Josephson array at offset charge 1/3 on the breathing pyrochlore lattice: moment bootstrap

On the infinite breathing pyrochlore lattice (up and down tetrahedra share corners), each site has a phase θ and an integer charge n = −i∂/∂θ. A site has 3 up bonds and 3 down bonds. With ν = n − 1/3 and θ_ij = θ_i − θ_j,
H = ½ Σ ν_i² − 0.05 Σ_up cos θ_ij − 0.15 Σ_down cos θ_ij.
Bound the ground-state energy per site, e.

Bounds and proved ranges are rounded outwards (lower ends down, upper ends up). Gaps come from the rounded bounds.

A first lower bound is an uncertainty relation. Let C + iS = 0.05 Σ_up exp i(θ − θ_j) + 0.15 Σ_down exp i(θ − θ_j) around a site, so that C² + S² ≤ 0.36. For A = ν − i(2/3)S, A†A ≥ 0 reads ν² ≥ (2/3)C − (4/9)S². A site's energy is at least ½ν² − ½C ≥ (2/9)C² − (1/6)C − 0.08, so e ≥ −0.11125. Using instead ν² ≥ 1/9 and C ≤ 0.6 gives −11/45.

Trial states give the upper bounds 0.0186 from a mean-field product with ⟨n⟩ = 0.25 and |⟨exp iθ⟩| = 0.60; 0.0095 from a product of clusters of 4 sites.

The bootstrap works with the moments of a large periodic lattice's ground state, which stays a ground state when averaged over the space group, complex conjugation and the global phase. Let 1 be a neighbour of site 0 across an up bond and 2 be a neighbour across a down bond, with a prime for another such neighbour, and average over the choices. Products are Weyl-ordered. Then
e = ½⟨ν²⟩ − 0.075⟨cos(θ₀ − θ₁)⟩ − 0.225⟨cos(θ₀ − θ₂)⟩.
Minimizing this under constraints that the ground state obeys gives a lower bound. For any operators O, the matrix ⟨O†O′⟩ is positive (positivity), and ⟨[H, O]⟩ = 0 (stationarity). As no O can lower the energy, the matrix G(O, O′) = ½⟨O†[H, O′] + O′†[H, O]⟩ is positive too (stability). For example,
⟨[H, ν₀ exp i(θ₀ − θ₁)]⟩ = −0.025 − 0.05⟨cos(θ₁ − θ₁′)⟩ − 0.225⟨cos(θ₁ − θ₂)⟩ − ⟨ν₀ν₁ cos(θ₀ − θ₁)⟩ + ⟨ν₀² cos(θ₀ − θ₁)⟩ + 0.025⟨cos(2θ₀ − 2θ₁)⟩ + 0.05⟨cos(2θ₀ − θ₁ − θ₁′)⟩ + 0.225⟨cos(2θ₀ − θ₁ − θ₂)⟩ = 0
⟨[H, ν₀ exp i(θ₀ − θ₂)]⟩ = −0.075 − 0.075⟨cos(θ₁ − θ₂)⟩ − 0.15⟨cos(θ₂ − θ₂′)⟩ − ⟨ν₀ν₂ cos(θ₀ − θ₂)⟩ + ⟨ν₀² cos(θ₀ − θ₂)⟩ + 0.075⟨cos(2θ₀ − 2θ₂)⟩ + 0.075⟨cos(2θ₀ − θ₁ − θ₂)⟩ + 0.15⟨cos(2θ₀ − θ₂ − θ₂′)⟩ = 0
G(exp(iθ), exp(iθ)) = 1/2 + ⟨ν⟩
G(exp(−iθ), exp(−iθ)) = 1/2 − ⟨ν⟩
G(exp i(θ₀ − θ₁), exp i(θ₀ − θ₁)) = 1

The first rung is positivity for the operators 1, ν₀, and ν_j and exp ±iθ_0j for the 6 neighbours j of site 0. Later rungs add stationarity and stability, which grow with the moments in use, and these groups of operators (not counting any that the first rung has):
phases (25 operators): exp iθ within two steps
far (66 operators): ν and exp iθ_ij on bonds with an end within one step
two-step (66 operators): exp iθ_ik for two-step paths ijk that contain site 0
doubles (12 operators): exp 2iθ_ij on bonds at site 0
kicks (76 operators): exp iθ_i times 1, ν_i, ν_j or exp iθ_ij, and adjoints, on the same bonds
currents (24 operators): ν_i exp ±iθ_ij there
integers: ⟨O†N(N − 1)O′⟩ is positive for phase factors O, as N = n₀ or n₀ + n_j is a whole number
Each dual certificate is checked in interval arithmetic. Its residual is controlled by a priori bounds from ⟨ν²⟩ ≤ 0.72, which holds because e is at most the energy of n = 0.

Each row keeps the earlier constraints. Where there was a choice, the first column shows the gap that each candidate would leave, and the best was taken. Gaps to 0.0095 are relative to the best trial state's gain over the state n = 0, which is 1/18 − 0.0095 ≈ 0.0461.
gap if added | added | moments | largest matrix | e ≥ | gap | seconds (other candidates excluded)
– | first rung | 24 | 20 | −0.0684 | 169% | 0.02
phases 169%, far 162%, two-step 152%, doubles 142%, kicks 109%, currents 110%, integers 139%, stationarity 169%, stability 169% | kicks | 94 | 38 | −0.0406 | 109% | 0.07
phases 109%, far 108%, two-step 108%, doubles 109%, currents 109%, integers 52%, stationarity 105%, stability 109% | integers | 202 | 38 | −0.0143 | 52% | 0.1
phases 52%, far 51%, two-step 51%, doubles 52%, currents 46%, stationarity 47%, stability 52% | currents | 206 | 44 | −0.0117 | 46% | 0.2
phases 46%, far 39%, two-step 35%, doubles 45%, stationarity 44%, stability 46% | two-step | 1115 | 110 | −0.0068 | 35% | 3
phases 35%, far 34%, doubles 35%, stationarity 33%, stability 35% | stationarity | 1115 | 110 | −0.0059 | 33% | 2
phases 33%, far 32%, doubles 33%, stability 33% | far | 1411 | 164 | −0.0053 | 32% | 4
phases 32%, doubles 31%, stability 32% | doubles | 1517 | 176 | −0.0049 | 31% | 6
phases 31%, stability 31% | phases | 1517 | 176 | −0.0049 | 31% | 6
– | stability | 1669 | 176 | −0.0049 | 31% | 7
The last rung has 95 stationarity equations. Its gap is 92% without integers, 43% without currents, 35% without two-step, 33% without stationarity, 33% without far, 32% without doubles and still 31% without any one of kicks, phases or stability.

Some optimal moments of the first and last rungs follow. They are uncertified, and quantities at an optimum use their unrounded values. Extremizing a moment on the last rung, with the energy held below the best trial state's, proves a range for it. A dash marks a first-rung moment that isn't in e, or a range that wasn't calculated.
moment | first rung | last rung | proved range
⟨ν⟩ | – | −0.09 | −0.26 to 0.12
⟨ν²⟩ | 0.12 | 0.24 | 0.18 to 0.32
⟨cos(θ₀ − θ₁)⟩ | 0.42 | 0.37 | 0.10 to 0.48
⟨cos(θ₀ − θ₂)⟩ | 0.424 | 0.442 | –
⟨ν₀ν₁⟩ | – | −0.008 | –
⟨cos(2θ₀ − 2θ₁)⟩ | – | 0.004 | –
The mean charge ⟨n⟩ = ⟨ν⟩ + 1/3 is strictly between 0 and 1, which excludes a Mott insulator of integer filling. In all, −0.0049 ≤ e ≤ 0.0095.

With kicks, integers, currents, two-step and stationarity added, at other Josephson couplings:
factor | e ≥ | trial state's e | ⟨ν⟩
1/4 | 0.05422 | 0.05439 | −0.3339 to −0.3303
1/2 | 0.0476 | 0.0507 | −0.34 to −0.13
2 | −0.161 | −0.132 | −0.27 to 0.23
4 | −0.544 | −0.515 | −0.25 to 0.24